Free energy of the three-state Potts antiferromagnet on a two-dimensional net with coordination 2, 3 and 4

The infinite net has sites A, B, C and D in each cell (x,y). The bonds are A–B, A–C, A–D(0,−1), B–C(−1,0), C–D, D–D(1,0) and their translates, where a bare letter means cell 0. Each site has one of the colours a, b, c, and δᵢⱼ is 1 for equal colours and 0 otherwise. The Boltzmann weight has a factor (1/3)^δᵢⱼ for each bond. Z sums these weights on a box of N sites with free boundaries. Bound p = lim (ln Z)/N, which is −βf per site.

Bounds are rounded outwards (lower ones down, upper ones up). Gaps and percentages come from the printed numbers.

Label sublattices by x + y mod 2, and give the states a, b, c independent probabilities (1/5, 3/5, 1/5) on A₀ and C₁; (4/9, 1/9, 4/9) on A₁ and C₀; (5/12, 1/6, 5/12) on B₀; (1/4, 1/2, 1/4) on B₁; (1/7, 5/7, 1/7) on D₀; (7/15, 1/15, 7/15) on D₁. By Gibbs–Bogoliubov, p is at least any state's entropy plus its mean log weight, here 0.9483 + 0.3507 ln(1/3), so p ≥ 0.5630.

Order the sites by y, then x, then letter, and write the weight as a product of one factor W per site, which depends on that site and on a few earlier ones, its shield. Summing over the last site turns its W into a number R(shield), and so on backwards, so each site multiplies Z by between min R and max R. Moving a positive factor from some sites in one W to their translates in another leaves p unchanged, and can make R more even. Each site is numbered 0, and its shield 1, 2, … is the first k of its list, but always includes those before the semicolon, with which it interacts.
A: D(0,−1); C(−1,0), D(−1,0), D(1,−1), D(2,−1), D(3,−1), D(4,−1), D(−2,0)
B: A, C(−1,0);
C: A; D(−1,0), D(1,−1), D(2,−1), D(3,−1), D(4,−1), D(−2,0), D(5,−1)
D: C, D(−1,0); D(1,−1), D(2,−1), D(3,−1), D(4,−1), D(−2,0), D(5,−1)
Shield states are listed up to permuting the colours.

With nothing moved, only the sites that interact with site 0 matter.
A: W = (1/3)^δ₀₁, and R = 1/3 + 2 = 7/3 always.
B: W = (1/3)^(δ₀₁ + δ₀₂), so R(aa) = 1/9 + 2 = 19/9, R(ab) = 2×1/3 + 1 = 5/3.
C: W = (1/3)^δ₀₁, and R = 1/3 + 2 = 7/3 always.
D: W = (1/3)^(δ₀₁ + δ₀₂), so R(aa) = 1/9 + 2 = 19/9, R(ab) = 2×1/3 + 1 = 5/3.
Hence 7/3 × 5/3 × 7/3 × 5/3 ≤ e^(4p) ≤ 7/3 × 19/9 × 7/3 × 19/9, and 0.679 ≤ p ≤ 0.798.

At k = 2, move factors from 1,2 of B to 0,2 of A and 1,2 of D to 0,2 of C.
A: W = (1/3)^δ₀₁ · (19/15)^δ₀₂, so R(aa) = 19/45 + 2 = 109/45, R(ab) = 1/3 + 19/15 + 1 = 13/5.
B: W = (1/3)^(δ₀₁ + δ₀₂) · (15/19)^δ₁₂, and R = 5/57 + 2×15/19 = 5/3 always.
C: W = (1/3)^δ₀₁ · (19/15)^δ₀₂, so R(aa) = 19/45 + 2 = 109/45, R(ab) = 1/3 + 19/15 + 1 = 13/5.
D: W = (1/3)^(δ₀₁ + δ₀₂) · (15/19)^δ₁₂, and R = 5/57 + 2×15/19 = 5/3 always.
Hence 109/45 × 5/3 × 109/45 × 5/3 ≤ e^(4p) ≤ 13/5 × 5/3 × 13/5 × 5/3, and 0.697 ≤ p ≤ 0.734.

At k = 3, move factors from 1,2 of A to 3,0 of C; 1,3 of A to 3,0 of D; 1,2 of B to 0,2 of A; 1,2 of C to 0,3 of A and 1,2 of D to 0,2 of C.
A: W = (1/3)^δ₀₁ · (31/29)^δ₁₂ · (60/61)^δ₁₃ · (19/15)^δ₀₂ · (15/16)^δ₀₃, so R(aaa) = 0.41620 + 2×1.05144 ≈ 2.5191, R(aab) = 0.4513 + 1.0022 + 1.0690 = 2.5225, R(aba) = 0.3074 + 1.2459 + 0.9836 = 2.5369, R(abb) = 0.3333 + 1.1875 + 1 = 2.5208, R(abc) = 0.3333 + 1.2667 + 0.9375 = 2.5375.
B: W = (1/3)^(δ₀₁ + δ₀₂) · (15/19)^δ₁₂, and R = 5/57 + 2×15/19 = 5/3 always.
C: W = (1/3)^δ₀₁ · (29/31)^δ₀₃ · (16/15)^δ₁₂ · (24/19)^δ₀₂, so R(aaa) = 0.4201 + 2×1.0667 = 2.5535, R(aab) = 0.4491 + 0.9978 + 1.0667 = 2.5136, R(aba) = 0.3118 + 1.2632 + 1 = 2.5750, R(abb) = 0.3333 + 1.1817 + 1 = 2.5150, R(abc) = 0.3333 + 1.2632 + 0.9355 = 2.5320.
D: W = (1/3)^(δ₀₁ + δ₀₂) · (61/60)^δ₀₃ · (19/24)^δ₁₂, so R(aaa) = 0.0894 + 2×0.7917 = 1.6728, R(aab) = 0.08796 + 0.80486 + 0.79167 ≈ 1.6845, R(aba) = R(abb) = 0.3389 + 0.3333 + 1 = 1.6722, R(abc) = 2×0.3333 + 1.0167 = 1.6833.
Hence, rounding outwards, 2.5190 × 5/3 × 2.5136 × 1.6722 ≤ e^(4p) ≤ 2.5375 × 5/3 × 2.5750 × 1.6845, and 0.7176 ≤ p ≤ 0.7274.

At k = 4, move factors from 1,2 of A to 3,0 of C; 1,3 of A to 3,0 of D; 1,2 of B to 0,2 of A; 1,2 of C to 0,3 of A; 1,3 of C to 0,4 of A and 1,2 of D to 0,2 of C.
A: W = (1/3)^δ₀₁ · (29/27)^δ₁₂ · (54/55)^δ₁₃ · (19/15)^δ₀₂ · (29/31)^δ₀₃ · (56/55)^δ₀₄, so R(aaaa) = 2.5332, R(aaab) = 2.5448, R(aaba) = 2.5406, R(aabb) = 2.5506, R(aabc) = 2.5519, R(abaa) = 2.5372, R(abab) = 2.5542, R(abac) = 2.5495, R(abba) = 0.3394 + 1.1849 + 1 = 2.5243, R(abbb) = 2.5398, R(abbc) = 2.5365, R(abca) = 2.5415, R(abcb) = 0.3333 + 1.2897 + 0.9355 = 2.5585, R(abcc) = 2.5525.
B: W = (1/3)^(δ₀₁ + δ₀₂) · (15/19)^δ₁₂, and R = 5/57 + 2×15/19 = 5/3 always.
C: W = (1/3)^δ₀₁ · (27/29)^δ₀₃ · (31/29)^δ₁₂ · (55/56)^δ₁₃ · (43/34)^δ₀₂, so R(aaaa) = R(aaab) = 0.41207 + 2×1.04988 ≈ 2.5118, R(aaba) = R(aabb) = R(aabc) = 0.45064 + 0.99524 + 1.06897 ≈ 2.5149, R(abaa) = R(abab) = R(abac) = 0.30480 + 1.24212 + 0.98214 ≈ 2.5291, R(abba) = R(abbb) = R(abbc) = 0.3333 + 1.1775 + 1 = 2.5108, R(abca) = R(abcb) = R(abcc) = 0.33333 + 1.26471 + 0.93103 ≈ 2.5291.
D: W = (1/3)^(δ₀₁ + δ₀₂) · (55/54)^δ₀₃ · (34/43)^δ₁₂, so R(aaaa) = R(aaab) = 0.0895 + 2×0.7907 = 1.6709, R(aaba) = R(aabb) = R(aabc) = 0.0879 + 0.8053 + 0.7907 = 1.6839, R(abca) = R(abcb) = R(abcc) = 2×0.33333 + 1.01852 ≈ 1.6852, and otherwise R = 1.6728.
Hence, rounding outwards, 2.5243 × 5/3 × 2.5108 × 1.6708 ≤ e^(4p) ≤ 2.5586 × 5/3 × 2.5291 × 1.6852, and 0.7176 ≤ p ≤ 0.7251.

Next, arbitrary moved factors are optimized for each side separately, the lower one by a local search. The upper bound is then the Markov entropy decomposition, which replaces the entropy per site by that of a site given its shield. Gaps are relative to Δ = p − 0.5493, the gain over uniformly random states, which is 0.173 at the midpoint of the best bounds.
k | shield states | p ≥ | p ≤ | gap/Δ | time
1 | 6 | 0.679 | 0.798 | 69% | 0.08 s
2 | 8 | 0.697 | 0.734 | 21% | 0.09 s
3 | 17 | 0.7190 | 0.7256 | 3.8% | 0.1 s
4 | 44 | 0.72182 | 0.72278 | 0.55% | 0.1 s
5 | 125 | 0.72205 | 0.72235 | 0.17% | 0.1 s
6 | 368 | 0.72214 | 0.72230 | 0.092% | 0.3 s
7 | 1,097 | 0.722183 | 0.722266 | 0.048% | 1 s
8 | 3,284 | 0.722202 | 0.722235 | 0.019% | 31 s

The Bethe approximation, 0.72164, lies 0.32% of Δ below the best lower bound. At k = 6, the upper bound is 0.798 with nothing moved, no better with one-site factors, 0.72320 with pairs, 0.72231 with triples and 0.72230 with four-site factors, as with all factors.

The local distribution that attains the k = 8 upper bound has, uncertified, ⟨δᵢⱼ⟩ = 0.141, against 0.234 in the product state. With the weight (1/3)^(δᵢⱼ) changed to w^(δᵢⱼ), the bounds on p are these.
w | product state ≥ | k = 6 ≥ | k = 6 ≤
1/8 | 0.401 | 0.5853 | 0.5886
1/5 | 0.448 | 0.6354 | 0.6366
1/4 | 0.486 | 0.66833 | 0.66887
1/3 | 0.563 | 0.72214 | 0.72230
2/5 | 0.640 | 0.764129 | 0.764178
1/2 | 0.752 | 0.8251920 | 0.8251997
2/3 | 0.895 | 0.92194150 | 0.92194168